3-state Potts model on the trillium lattice, with J₁, J₂, J₃ and J₅

The infinite trillium lattice has sites (2,1,−1), (0,0,0), (−1,2,1), (1,−1,2), repeated with periods (4,0,0), (0,4,0) and (0,0,4), with metric R² = x² + y² + z². Each site has one of 3 colours s, and H = Σ J δ(sᵢ, sⱼ), counting each pair once, with couplings labelled by symmetry class.

class | R² | example | pairs per site
1 | 6 | (2,1,−1) to (0,0,0) | 3
2 | 14 | (0,0,0) to (3,2,1) | 6
3 | 16 | (0,0,0) to (4,0,0) | 3
5 | 30 | (0,0,0) to (−5,2,1) | 6

Bound the ground-state energy per site, E₀, for (J₁, J₂, J₃, J₅) = (6, −5, 4, −3), (3, 1, 1, 1), (20, 10, −9, −2) and (10, 5, 2, −2).

With spatial averages P = ⟨δ(sᵢ, sⱼ)⟩, the energy per site is E = 3J₁P₁ + 6J₂P₂ + 3J₃P₃ + 6J₅P₅. An inequality that holds in every state of a small cluster can be averaged over all the cluster's symmetry images. That makes it a linear constraint on these moments in any configuration, periodic or not. Below, a, b, c, … are the values on a cluster's sites, in order, and brackets give the classes of their pairs. Each step adds a constraint that the last optimum violates, and minimizes E again. The steps were picked from a wider search, with the final certificate known.

For (6, −5, 4, −3), E = 18P₁ − 30P₂ + 12P₃ − 18P₅. Term by term, E ≥ −48 at the moments (P₁, P₂, P₃, P₅) = (0, 1, 0, 1).
On the triangle a (−2,1,−1), b (0,0,0), c (3,2,1) [ab in class 1; bc in 2; ac in 5], weights 1, 1, −1 give ⟨Σ N²⟩ = 3 + 2P₁ − 2P₂ − 2P₅ ≥ 1, or L₁ = 1 + P₁ − P₂ − P₅ ≥ 0. Here N is the total weight of the sites of one colour, and 3 integers with a given sum have the least Σ N² when as equal as possible. It was −1 at the last optimum; now linear programming gives E ≥ −30 at (0, 1, 0, 0).
On the triangle a (0,0,0), b (4,0,0), c (2,1,3) [ac, bc in 2; ab in 3], weights 1, 1, −1 give ⟨Σ N²⟩ = 3 − 4P₂ + 2P₃ ≥ 1, or L₂ = 1 − 2P₂ + P₃ ≥ 0. It was −1; now E ≥ −24 at (0, 1/2, 0, 1/2).
On the tetrahedron a (0,0,0), b (3,2,1), c (1,3,2), d (2,1,3) [bc, bd, cd in 1; ab, ac, ad in 2], weights −1, 1, 1, 1 give ⟨Σ N²⟩ = 4 + 6P₁ − 6P₂ ≥ 1+1, or L₃ = 1 + 3P₁ − 3P₂ ≥ 0. It was −1/2, but (1/6, 1/2, 0, 2/3) still reaches −24.
On (2,5,−1), (0,0,0), (4,0,0) [bc in 3; ab, ac in 5], weights −1, 1, 1 give ⟨Σ N²⟩ = 3 + 2P₃ − 4P₅ ≥ 1, or L₄ = 1 + P₃ − 2P₅ ≥ 0. It was −1/3; now E ≥ −22 at (1/3, 2/3, 1/3, 2/3).
The certificate is E + 22 = 6L₁ + 6L₂ + 4L₃ + 6L₄, in which no term is negative. From above, a search of periodic cells suggests colour 1 where 2x + y + z ≡ 0, 1, 3 mod 8; otherwise colour 2 (8-site cell). Per cell 8 of 24, 32 of 48, 8 of 24 and 32 of 48 pairs are alike, which matches the optimum, so E₀ = −22.
Relative to the ordering energy (a uniformly random configuration’s energy minus this one’s), −6 + 22 = 16, the gap went 163%, 50%, 13%, 13%, 0, and dropping one constraint reopens it to 13% (L₁), 31% (L₂), 13% (L₃) or 13% (L₄). For general couplings the multipliers are −3J₁ − 6J₂ − 6J₃ − 6J₅ on L₁, (−3J₁ − 6J₂)/2 on L₂, 2J₁ + 2J₂ + 2J₃ + 2J₅ on L₃ and (3J₁ + 6J₂ + 6J₃)/2 on L₄. Varying J₂ alone, the proof holds for −7 ≤ J₂ ≤ −4. Below −7 the structure is beaten by colour 1 everywhere, with moments (1, 1, 1, 1).

For (3, 1, 1, 1), E = 9P₁ + 6P₂ + 3P₃ + 6P₅. With L₁ to L₄, E ≥ 0 at (0, 0, 0, 0).
On the tetrahedron a (2,5,−1), b (0,0,0), c (4,0,0), d (3,2,1) [cd in 1; ad, bd in 2; bc in 3; ab, ac in 5], unit weights give ⟨Σ N²⟩ = 4 + 2P₁ + 4P₂ + 2P₃ + 4P₅ ≥ 4+1+1, or L₅ = −1 + P₁ + 2P₂ + P₃ + 2P₅ ≥ 0. It was −1; now E ≥ 3 at (0, 0, 0, 1/2).
On the sites of L₃, unit weights give ⟨Σ N²⟩ = 4 + 6P₁ + 6P₂ ≥ 4+1+1, or L₆ = −1 + 3P₁ + 3P₂ ≥ 0. It was −1, but (0, 1/3, 0, 1/6) still reaches 3.
On the tetrahedron a (0,0,0), b (4,0,0), c (−1,−2,1), d (1,−1,2) [ac, ad, cd in 1; bd in 2; ab in 3; bc in 5], unit weights give ⟨Σ N²⟩ = 4 + 6P₁ + 2P₂ + 2P₃ + 2P₅ ≥ 4+1+1, or L₇ = −1 + 3P₁ + P₂ + P₃ + P₅ ≥ 0. It was −1/2; now E ≥ 11/3 at (1/9, 2/9, 4/9, 0).
On a (0,0,0), b (4,0,0), c (−1,−2,1), d (−1,2,1), e (1,−1,2) [ac, ad, ae, ce in 1; be, de in 2; ab, cd in 3; bc, bd in 5], unit weights give ⟨Σ N²⟩ = 5 + 8P₁ + 4P₂ + 4P₃ + 4P₅ ≥ 4+4+1, or L₈ = −1 + 2P₁ + P₂ + P₃ + P₅ ≥ 0. It was −1/9; now E ≥ 4 at (0, 1/3, 2/3, 0).
The certificate is E − 4 = L₆ + 3L₈ + 3P₅. Take colour 1 where z ≡ 0 mod 3; colour 2 for 1; otherwise colour 3 (12-site cell). Per cell 0 of 36, 24 of 72, 24 of 36 and 0 of 72 pairs are alike, which matches the optimum, so E₀ = 4.
Relative to the ordering energy, 8 − 4 = 4, the gap went 100%, 25%, 25%, 8.3%, 0, and dropping one constraint reopens it to 25% (L₆) or 8.3% (L₈). The simpler choice of colour 1 where z ≡ 2, 6 mod 8; colour 2 for 0, 3, 5; otherwise colour 3 (8-site cell) has moments (1/12, 1/4, 3/4, 1/4), so the certificate's nonzero terms are L₈ = 5/12 and P₅ = 1/4, and it lies 3·(5/12) + 3·(1/4) = 2 above the lower bound.

For (20, 10, −9, −2), E = 60P₁ + 60P₂ − 27P₃ − 12P₅. With L₁ to L₈, E ≥ −19 at (1/6, 1/6, 1, 1).
On (0,0,0), (4,0,0), (−1,−2,1) [ac in 1; ab in 3; bc in 5], weights 1, −1, 1 give ⟨Σ N²⟩ = 3 + 2P₁ − 2P₃ − 2P₅ ≥ 1, or L₉ = 1 + P₁ − P₃ − P₅ ≥ 0. It was −5/6; now E ≥ −11 at (1/3, 0, 1, 1/3).
On (0,0,0), (4,0,0), (3,2,1) [bc in 1; ac in 2; ab in 3], weights 1, −1, 1 give ⟨Σ N²⟩ = 3 − 2P₁ + 2P₂ − 2P₃ ≥ 1, or L₁₀ = 1 − P₁ + P₂ − P₃ ≥ 0. It was −1/3; now E ≥ −9 at (1/6, 1/6, 1, 1/6).
The certificate is E + 9 = 18L₆ + 12L₉ + 6L₁₀ + 9(1 − P₃). Take colour 1 where x ≡ 1 mod 4; colour 2 for 0; otherwise colour 3 (4-site cell). Per cell 2 of 12, 4 of 24, 12 of 12 and 4 of 24 pairs are alike, which matches the optimum, so E₀ = −9.
Relative to the ordering energy, 27 + 9 = 36, the gap went 28%, 5.6%, 0, and dropping one constraint reopens it to 50% (L₆), 28% (L₉) or 5.6% (L₁₀). As P₂ = 1/6 + (1/6)L₆ + (1/2)L₁₀ − (1/2)(1 − P₃), any configuration within ε of E₀ has 1/6 − (1/18)ε ≤ P₂ ≤ 1/6 + (1/12)ε.

For (10, 5, 2, −2), E = 30P₁ + 30P₂ + 6P₃ − 12P₅. With L₁ to L₁₀, E ≥ 4 at (0, 1/3, 1/9, 5/9).
On a (2,1,−1), b (0,0,0), c (4,0,0), d (3,−2,1), e (3,2,1), f (1,−1,2), g (2,1,3) [ab, ac, ae, bf, cd, ce, df, eg, fg in 1; ad, af, bd, be, bg, cf, cg, dg, ef in 2; ag, bc, de in 3], unit weights give ⟨Σ N²⟩ = 7 + 18P₁ + 18P₂ + 6P₃ ≥ 9+4+4, or L₁₁ = −5 + 9P₁ + 9P₂ + 3P₃ ≥ 0. It was −5/3; now E ≥ 54/11 at (4/11, 0, 19/33, 26/33).
On (4,0,0), (−1,−2,1), (1,3,2) [ac in a further class 4, with R² = 22; ab, bc in 5], weights 1, −1, 1 give ⟨Σ N²⟩ = 3 − 4P₅ + 2P₄ ≥ 1, or 1 − 2P₅ + P₄ ≥ 0. On the tetrahedron a (1,3,−2), b (0,0,0), c (4,0,0), d (−1,2,1) [bd in 1; ab, ad in 2; bc in 3; ac in 4; cd in 5], weights 1, 1, −1, 1 give ⟨Σ N²⟩ = 4 + 2P₁ + 4P₂ − 2P₃ − 2P₅ − 2P₄ ≥ 1+1, or 1 + P₁ + 2P₂ − P₃ − P₅ − P₄ ≥ 0. Adding these two cancels P₄ and leaves L₁₂ = 2 + P₁ + 2P₂ − P₃ − 3P₅ ≥ 0. It was −19/33; now E ≥ 43/7 at (5/28, 19/84, 19/42, 61/84).
On (4,0,0), (−1,−2,1), (1,3,2) [ac in 4; ab, bc in 5], weights 1, −1, 1 give ⟨Σ N²⟩ = 3 − 4P₅ + 2P₄ ≥ 1, or 1 − 2P₅ + P₄ ≥ 0. On the tetrahedron a (0,0,0), b (4,4,0), c (−1,2,1), d (2,1,3) [ac in 1; ad, cd in 2; bd in 4; bc in 5; ab in a further class 6′, with R² = 32], weights 1, −1, 1, 1 give ⟨Σ N²⟩ = 4 + 2P₁ + 4P₂ − 2P₅ − 2P₄ − 2P₆′ ≥ 1+1, or 1 + P₁ + 2P₂ − P₅ − P₄ − P₆′ ≥ 0. On a (1,−1,−2), b (−4,0,0), c (0,0,0), d (0,4,0), e (1,−1,2) [ac, ce in 1; ae, bc, cd in 3; ab, ad, be, de in 5; bd in 6′], weights 1, −1, 1, −1, 1 give ⟨Σ N²⟩ = 5 + 4P₁ − 2P₃ − 8P₅ + 2P₆′ ≥ 1, or 2 + 2P₁ − P₃ − 4P₅ + P₆′ ≥ 0. Adding these three cancels P₄ and P₆′ and leaves L₁₃ = 4 + 3P₁ + 2P₂ − P₃ − 7P₅ ≥ 0. It was −23/42; now E ≥ 34/5 at (7/30, 7/60, 37/60, 37/60).
The certificate is E − 34/5 = (14/5)L₁₁ + (6/5)L₁₂ + (6/5)L₁₃. Take colour 1 at (0,−4,−4), (3,−2,−3), (1,3,−2), (2,5,−1), (0,0,0), (3,6,1), (1,−1,2), (2,−3,3), (0,4,4), (3,2,5), (1,7,6), (2,1,7); colour 2 at (0,4,−4), (3,6,−3), (1,−1,−2), (2,1,−1), (0,−4,0), (3,2,1), (1,7,2), (2,5,3), (0,0,4), (3,−2,5), (1,3,6), (2,−3,7); otherwise colour 3, with periods (4,0,0), (0,12,0), (0,0,12) (36-site cell). Per cell 24 of 108, 48 of 216, 36 of 108 and 120 of 216 pairs are alike, and the moments are (2/9, 2/9, 1/3, 5/9), so 34/5 ≤ E₀ ≤ 26/3. The gap, (6/5)·(2/3) + (6/5)·(8/9) = 28/15, comes from L₁₂ = 2/3 and L₁₃ = 8/9. The search did not close it.
Relative to the ordering energy, 18 − 26/3 = 28/3, the gap went 50%, 40%, 27%, 20%, and dropping one constraint widens it to 50% (L₁₁), 22% (L₁₂) or 27% (L₁₃). The simpler choice of colour 1 at (2,1,−5), (0,0,−4), (2,5,−1), (0,0,0), (0,4,0), (1,−1,2), (2,−3,3), (0,4,4), (3,2,5), (2,1,7); colour 2 at (3,−2,−3), (3,2,−3), (1,3,−2), (2,−3,−1), (3,−6,1), (3,−2,1), (1,3,2), (2,1,3), (2,5,3), (1,−1,6), (0,0,8); otherwise colour 3, with periods (4,0,0), (0,8,8), (0,8,−8) (32-site cell) has moments (13/48, 1/8, 7/12, 49/96), so the certificate's nonzero terms are L₁₁ = 5/16, L₁₂ = 13/32 and L₁₃ = 29/32, and it lies (14/5)·(5/16) + (6/5)·(13/32) + (6/5)·(29/32) = 49/20 above the lower bound.

The searches whose results were kept took 2 s.